Bosons with three-body repulsion on the four-dimensional hypercubic lattice at filling 1

Each site of the infinite four-dimensional hypercubic lattice holds any number of bosons, n = b†b. A site has 8 neighbours.
H = −Σ_⟨ij⟩ K_ij + Σ u_i, with K_ij = b_i†b_j + h.c. and u = −(5/2)n(n − 1) + 4n(n − 1)(n − 2).
Bound e, the lowest energy per site at mean density ⟨n⟩ = 1.

Bounds and percentage ranges are rounded outwards (lower ends down, upper ends up). Gaps and other percentages come from the printed numbers.

Anderson's bound writes H as a sum of overlapping cluster Hamiltonians h, each at least its lowest level. A chemical potential handles the density: replacing u by v = u + 8n shifts e by 8. Each h conserves N = Σ n, so small N can be diagonalized (levels at or near the minimum are rounded down, to certified floors). For the tail of large N, h is bounded by a sum of one-site floors, since ±K_ij ≤ n_i + n_j.
A bond has h = −K₁₂ + (1/8)(v₁ + v₂). On |1, 1⟩, |2, 0⟩ (symmetrized) it is [2, −2; −2, 11/8]. For N = 0…4 the lowest levels are 0, 0, −0.3368, −0.303, 0.16. For whole n the floor is 0.5n³ − 1.8125n² + 1.3125n ≥ 2n − 4.875 on each end, so h ≥ 2N − 9.75, which is at least 0.25 from N = 5 on. So e ≥ −8 + 4 × (−0.3368) ≥ −9.348.

For the star of bonds around a site, let h be 0.52u + 3.94n at the centre, plus the mean of 0.48u + 3.94n − 4K over its 8 neighbours. For N = 0…12 the lowest levels are 0, −0.013, −0.115, −0.246, −0.382, −0.505, −0.606, −0.679, −0.72, −0.7254, −0.693, −0.619, −0.5, and none is below −0.330 from there to N = 23. For whole n the floor is 2.08n³ − 7.54n² + 5.4n ≥ n − 4.72 on the centre and 0.24n³ − 0.87n² + 0.6225n ≥ n − 2.4825 on each of 8 tips, so h ≥ N − 24.58, which is at least −0.58 from N = 24 on. The stars add up to H with u replaced by u + 7.88n, so e ≥ −7.88 − 0.7254 ≥ −8.606.

Trial states bound e from above. The best Gutzwiller product of one-site states that was found has probabilities P(0), P(1), … ≈ 0.322, 0.389, 0.255, 0.033, 0.001, <0.001, … with |⟨b⟩| = 0.97. From its unrounded amplitudes, on-site energy −0.93017 and hopping −7.49276 give e ≤ −8.422. Products of clusters of 2 sites, holding 1/8 of the bonds, give −8.427. Those of 4 sites, holding 1/4 of the bonds, give −8.431.

In the table, a cluster's bonds first have equal weights within a class, each with its share of its ends. Then each u, n and bond gets its own weight. The chemical potential is optimized for every entry. Sectors up to the listed N are certified one by one, on symmetric states, which hold the lowest level by Perron–Frobenius. Gaps from the reweighted bounds to −8.431 are relative to T = 7.50, the size of the hopping energy in the cluster product.
clusters | sites | N ≤ | states in the largest sector | e ≥ (equal) | e ≥ (reweighted) | gap | seconds
bonds | 2 | 24 | 13 | −9.348 | −9.348 | 12% | 0.06
4-rings | 4 | 10 | 47 | −8.840 | −8.840 | 5.5% | 0.05
stars | 9 | 27 | 8859 | −8.606 | −8.606 | 2.3% | 6

For the stars, leaving the weights of n or of u unoptimized gives −8.606 or −8.606. With all weights free, also making equivalent sites agree on every P(n) up to n = 4 gives −8.605. At the reweighted optimum (−8.606) the 9-site cluster has N = 9, and P(n) ≈ 0.316, 0.398, 0.257, 0.029, <0.001, … on a site of degree 8, against 0.322, 0.390, 0.255, 0.032, 0.001, <0.001, … in the cluster product. Thus −8.605 ≤ e ≤ −8.431, and the Gutzwiller bound is too high by 0.12% to 2.5% of T.

With the hopping scaled by s, using reweighted 4-rings:
s | e ≥ | Gutzwiller e ≤ | its largest |⟨b⟩|
1/4 | −3.297 | −3.121 | 0.86
1/2 | −5.030 | −4.769 | 0.94
3/4 | −6.913 | −6.567 | 0.96
5/4 | −10.788 | −10.308 | 0.97
3/2 | −12.748 | −12.214 | 0.98
2 | −16.690 | −16.063 | 0.98
As e is concave in s, the true hopping energy at s = 1 is at least (−16.69 + 8.431)/1 = −8.259 and at most (−8.431 + 3.297)/0.75 < −6.845.